Glauber dynamics of the Ising antiferromagnet on the triangular lattice with a site on every edge

Every site of the triangular lattice with a site on every edge (each corner site has 6 neighbours; each edge site has 2 neighbours) has a spin + or −. A configuration's weight has a factor 3/5 per bond with equal spins. At rate 1 each site is redrawn given the rest. Bound the generator's least nonzero decay rate Δ, for all large periodic systems whose sides are multiples of 6 cells.

All bounds and ranges are rounded outwards (lower limits down, upper ones up). The percentage width comes from the printed bounds.

Dobrushin's bound. A one-site difference between two coupled copies heals at rate 1. It spreads to a neighbour no faster than its influence, the total variation by which it changes that neighbour's law. So Δ ≥ 1 − Σ influence. Throughout, outside neighbours are treated as independent, even if shared or adjacent, which only adds cases. A site's law, as one neighbour (the partner) changes, with one row for each value of its odds:
other neighbours | odds +:− without the partner | P(+) if the partner is +, − | influence (decimals rounded up)
corner site:
+++++ | 243:3125 | 729/16354, 81/706 | 0.0702
++++− | 27:125 | 81/706, 9/34 | 900/6001
+++−− | 3:5 | 9/34, 1/2 | 4/17
++−−− | 5:3 | 1/2, 25/34 | 4/17
+−−−− | 125:27 | 25/34, 625/706 | 900/6001
−−−−− | 3125:243 | 625/706, 15625/16354 | 0.0702
edge site:
+ | 3:5 | 9/34, 1/2 | 4/17
− | 5:3 | 1/2, 25/34 | 4/17
Here weighting corner and edge sites 7:4 multiplies each term by the neighbour's weight over the site's, and 1 − max((24/7)·4/17, (7/2)·4/17) gives Δ ≥ 3/17.

Pairs. Minus the generator is a sum H of projectors hₓ = 1 − (conditional average over site x), which commute unless adjacent, so H² ≥ H + Σ{h,h′} over bonds. Also {h,h′} ≥ −c(th + h′/t) for any t > 0, with c the two sites' maximal correlation given the rest. The largest distinct values:
their odds without each other | joint weights | c²
3:5, 3:5 | [[9,25], [25,25]] | 400²/(34·50·34·50) = 16/289
So the largest c equals the largest influence, and this gains nothing on Dobrushin.

The coefficient of h may depend on the other sites, which h leaves alone. An exact check shows {h,h′} + ah + a′h′ ≥ 0 with these a, listed by the site's odds without its partner, for partner +, −:
corner site: 243:3125 → 0.131, 0.01; 27:125 → 0.155, 0.064; 3:5 → 0.164, 0.131; 5:3 → 0.131, 0.164; 125:27 → 0.064, 0.155; 3125:243 → 0.01, 0.131
edge site: 3:5 → 0.391, 0.391; 5:3 → 0.391, 0.391
Over its bonds, a site's a add up, for example, to 0.01 + 5·0.155 = 0.785 amid +++++− (corner); 2·0.064 + 4·0.164 = 0.784 amid ++++−− (corner); 3·0.131 + 3·0.131 = 0.786 amid +++−−− (corner); 4·0.164 + 2·0.064 = 0.784 amid ++−−−− (corner); 2·0.391 = 0.782 amid ++ (edge); 0.391 + 0.391 = 0.782 amid +− (edge); 2·0.391 = 0.782 amid −− (edge). The largest possible sum is 0.786, so Δ ≥ 0.214.

Clusters. A semidefinite program shares the products in H² among the bonds and the connected sets of k sites, so that each set's Σb{h,h′} + Σah is ≥ 0 for every boundary. Then Δ ≥ 1 − Σa, summed over the sets that contain a site.
k | shapes | boundary cases | Δ ≥ (each a constant) | Δ ≥ (each a depends on the neighbours) | unknowns in the latter | seconds
2 | 1 | 12 | 0.184 | 0.218 | 16 | 0.02
3 | 2 | 48 | 0.184 | 0.238 | 54 | 0.09
4 | 2 | 88 | 0.210 | 0.248 | 84 | 0.6
5 | 4 | 259 | 0.225 | 0.253 | 158 | 12
Without the positive products of non-neighbours, k = 5 gives 0.235.

Upper bound. Δ ≤ ⟨H²⟩/⟨H⟩ for any test function. Take Σεₓuₓ, with u = 1, −1 on +, − and ε alternating in sign, of size 2:1 on corner and edge sites. With dₓ = hₓuₓ, the ratio is 1 + 2Σ_bonds Re(ε*ε′)⟨dd′⟩/Σ_sites |ε|²⟨d²⟩. Each average lies between its extremes over all boundary conditions of a surrounding patch:
patch | ⟨d²⟩ corner | ⟨d²⟩ edge | ⟨dd′⟩ | Δ ≤
8 sites (0.01 s) | 0.644 to 0.721 | 0.854 to 0.912 | 0.151 to 0.17 | 0.356
10 sites (0.02 s) | 0.65 to 0.72 | 0.858 to 0.907 | 0.152 to 0.17 | 0.349
14 sites (0.03 s) | 0.66 to 0.718 | 0.872 to 0.889 | 0.155 to 0.169 | 0.329
20 sites (0.5 s) | 0.676 to 0.713 | 0.874 to 0.885 | 0.159 to 0.168 | 0.308
Per cell, the last is 1 + (−24·0.159)/(4·0.713 + 3·0.885). So 0.253 ≤ Δ ≤ 0.308, a width of 18% of the upper bound.